Spectral gap of a quantum graph with eleven vertices and 18 wires

The wires are AF, AK, BC, BJ, CD, CG, DF, DG, EH, EJ, GJ, HI, HK, IJ, IK of length 1; AB, DE, FG of length 2. The Hamiltonian is −d²/dx², with ψ continuous and outgoing slopes that add up to zero at each vertex, so λ₁ = 0. Bound the gap λ₂. Which wire's length matters most?

Bounds are rounded outwards (lower ones down, upper ones up). Percentages and ratios come from the printed bounds.

No single cut disconnects the graph, so rearrangement compares it with a ring of the same length 21: λ₂ ≥ 4π²/441 ≥ 0.0895.

From above, take ψ linear on each wire, with A = 1, B = −3, C = −7, D = −7, E = 5, F = −6, G = −7, H = 11, I = 10, J = 2, K = 10.

wire | ℓ | ∫ψ′² | ∫ψ | ∫ψ²
AB | 2 | 8 | −2 | 14/3
AF | 1 | 49 | −5/2 | 31/3
AK | 1 | 81 | 11/2 | 37
BC | 1 | 16 | −5 | 79/3
BJ | 1 | 25 | −1/2 | 7/3
CD | 1 | 0 | −7 | 49
CG | 1 | 0 | −7 | 49
DE | 2 | 72 | −2 | 26
DF | 1 | 1 | −13/2 | 127/3
DG | 1 | 0 | −7 | 49
EH | 1 | 36 | 8 | 67
EJ | 1 | 9 | 7/2 | 13
FG | 2 | 1/2 | −13 | 254/3
GJ | 1 | 81 | −5/2 | 13
HI | 1 | 1 | 21/2 | 331/3
HK | 1 | 1 | 21/2 | 331/3
IJ | 1 | 64 | 6 | 124/3
IK | 1 | 0 | 10 | 100
all | 21 | 889/2 | −1 | 2507/3

With its mean removed, λ₂ ≤ (889/2)/(2507/3 − (−1)²/21) = 18669/35096 ≤ 0.5320.

On all such functions, ∫ψ′² − 0.51∫ψ² has the diagonal (1.82, 1.82, 2.49, 2.65, 1.82, 1.82, 2.65, 2.49, 2.49, 3.32, 2.49) and the off-diagonals −1.085 for ℓ = 1 and −0.67 for ℓ = 2. Of its pivots 1.82, 1.57, 1.74, 1.97, 1.59, 0.114, −39.3, 1.87, 1.86, 2.84, 0.168, one is negative, so these functions' gap exceeds 0.51. The rest of a general ψ vanishes at the vertices, adds its energy without a cross term, and costs at least π²/4. By Cauchy–Schwarz, 1/λ₂ ≤ 1/0.51 + 4/π², so λ₂ ≥ 0.4226. Dividing the wires into equal elements, the same two arguments give:

length | nodes | lower | upper | width/upper | time
1 | 14 | 0.495 | 0.523 | 5.4% | 1 ms
1/2 | 35 | 0.4996 | 0.5061 | 1.3% | 3 ms
1/4 | 77 | 0.5005 | 0.5022 | 0.34% | 4 ms
1/8 | 161 | 0.50072 | 0.50112 | 0.080% | 20 ms

On a wire of length ℓ, a solution of energy k² is fixed by its end values, which allows an exact count. The number of levels below k² is Σ⌊kℓ/π⌋ plus the number of negative Gaussian pivots of the vertex matrix with diagonal Σ cot kℓ and off-diagonals −1/sin kℓ.

Here every kℓ is below π, so only the pivots count.

k | pivots, A to K | count
0.70766 | 2.49, 2.08, 2.37, 2.67, 2.11, −0.227, 50.0, 2.58, 2.59, 3.60, 0.00013 | 1
0.70767 | 2.49, 2.08, 2.37, 2.67, 2.11, −0.228, 50.0, 2.58, 2.59, 3.60, −5.7×10⁻⁵ | 2

The count alone gives 0.500782 ≤ λ₂ ≤ 0.500797, and its lower bound is 5.6 times the first one.

Shortening a wire cannot lower λ₂. Here each in turn loses a length of 1/2.

wire | trial ψ at its vertices | new λ₂ ≥ | new λ₂ ≤ | change of midpoint
DE | −7, 5 | 0.52795 | 0.52796 | +5.4%
AK | 1, 10 | 0.55885 | 0.55886 | +12%
GJ | −7, 2 | 0.55691 | 0.55692 | +11%
IJ | 10, 2 | 0.55624 | 0.55625 | +11%
AF | 1, −6 | 0.53555 | 0.53556 | +6.9%
EH | 5, 11 | 0.54409 | 0.54410 | +8.6%
BJ | −3, 2 | 0.51330 | 0.51331 | +2.5%
AB | 1, −3 | 0.50330 | 0.50331 | +0.50%
BC | −3, −7 | 0.52020 | 0.52021 | +3.9%
EJ | 5, 2 | 0.51071 | 0.51072 | +2.0%
DF | −7, −6 | 0.51339 | 0.51340 | +2.5%
FG | −6, −7 | 0.51798 | 0.51799 | +3.4%
HI | 11, 10 | 0.53614 | 0.53615 | +7.1%
HK | 11, 10 | 0.53576 | 0.53577 | +7.0%
CD | −7, −7 | 0.51479 | 0.51480 | +2.8%
CG | −7, −7 | 0.51442 | 0.51444 | +2.7%
DG | −7, −7 | 0.51413 | 0.51414 | +2.7%
IK | 10, 10 | 0.53104 | 0.53105 | +6.0%

Among these, the largest rise is 12%, for AK.